A Delsarte–Yudin test of the 2-element subsets of 9 objects as a ground state of 1/r⁴ on S⁷

N = 36 classical particles lie on the unit sphere in ℝ⁸, and r is the chord between two. The energy E sums 1/r⁴ over all 630 pairs, and E₀ is its minimum. The candidate is the vectors in ℝ⁹ with 2 entries 7 and 7 entries −2, normalized, in the hyperplane of zero sum.

Bounds are rounded outwards (lower ones down, upper ones up). Unlike other decimals, differences from a bound (also as percentages) use its printed value.

Each has squared length 126. Moving j of the positive entries, in C(2, j) C(7, j) ways, lowers the dot product by 81j, so the inner product of the unit vectors is 1 − (9/14)j.

With t = x·y = 1 − r²/2, a pair has f(t) = 1/(2 − 2t)². The zonal polynomials of S⁷ are P₁ = t, P₂ = (8t² − 1)/7, P₃ = (10t³ − 3t)/7, P₄ = (40t⁴ − 20t² + 1)/21, … Decimals are calculated from unrounded values, and then rounded.
t | partners n | f | P₂ | P₃ | P₄
−2/7 | 21 | 49/324 | −17/343 | 214/2401 | −293/16807
5/14 | 14 | 49/81 | 1/343 | −845/9604 | −1441/33614
So E/N = ½ Σ n f = 3773/648. The candidate's structure factors S_k = 1 + Σ n P_k are S₁ = 0, S₂ = 0, S₃ = 1125/686, S₄ = 81/2401, so it's a 2-design. Any configuration's S_k are sums of squares, and for h = Σ c_k P_k,
2E/N = 36c₀ − h(1) + Σ n (f − h) + Σ_(k≥1) c_k S_k.
A bound needs h ≤ f and c₁, c₂, … ≥ 0.

Interpolating f at its own −2/7, −2/7, 5/14, 5/14 gives Newton coefficients 49/324, 343/1458, 4802/6561, 33614/19683, and h = 57575/157464 + (20923/21870) P₁ + (16807/17496) P₂ + (117649/98415) P₃. It proves E₀/N ≥ 4.842, and misses the candidate by (c₃S₃)/2 ≈ 0.98.

In an ideal 3-design, the 35 partners would have Σt = −1, Σt² = 7/2, Σt³ = −1. Gauss quadrature puts them at the roots of 54t² + 14t − 5, that is at −0.4604, 0.2011, with weights 12.15, 22.85. Let h touch f nearby. The divided differences of f at −1/2, −1/2, 1/5, 1/5 are
order 0: 1/9, 1/9, 25/64, 25/64
order 1: 4/27, 115/288, 125/128
order 2: 155/432, 475/576
order 3: 575/864
Newton's products expand as
t + 1/2 = 1/2 + P₁
(t + 1/2)² = 3/8 + P₁ + (7/8) P₂
(t + 1/2)²(t − 1/5) = 1/20 + (7/20) P₁ + (7/10) P₂ + (7/10) P₃
So h = 305/864 + (2557/3456) P₁ + (2695/3456) P₂ + (805/1728) P₃. The slack f − h = (25/864)(t + 1/2)²(t − 1/5)²(29 − 23t)/(1 − t)² is nonnegative on [−1, 1). Hence E₀/N ≥ (36c₀ − h(1))/2 = (36 × 305/864 − 449/192)/2, and
5.184 ≤ E₀/N ≤ 5.823.

These bounds differ by 0.639, which is 22% of the 2.93 saved over random positions. Of the slack, 11.1% comes from t = −2/7, 29.0% from t = 5/14 and 59.9% from S₃. The candidate is not a ground state: numerical descent reaches a verified E/N ≤ 5.235, which is below the candidate's E/N by 0.588, or 92% of the gap. So 5.184 ≤ E₀/N ≤ 5.235.

Lower degrees give 4.1 (degree 1, contacts at −0.029) and 4.7 (degree 2, contacts at −1, 0.074).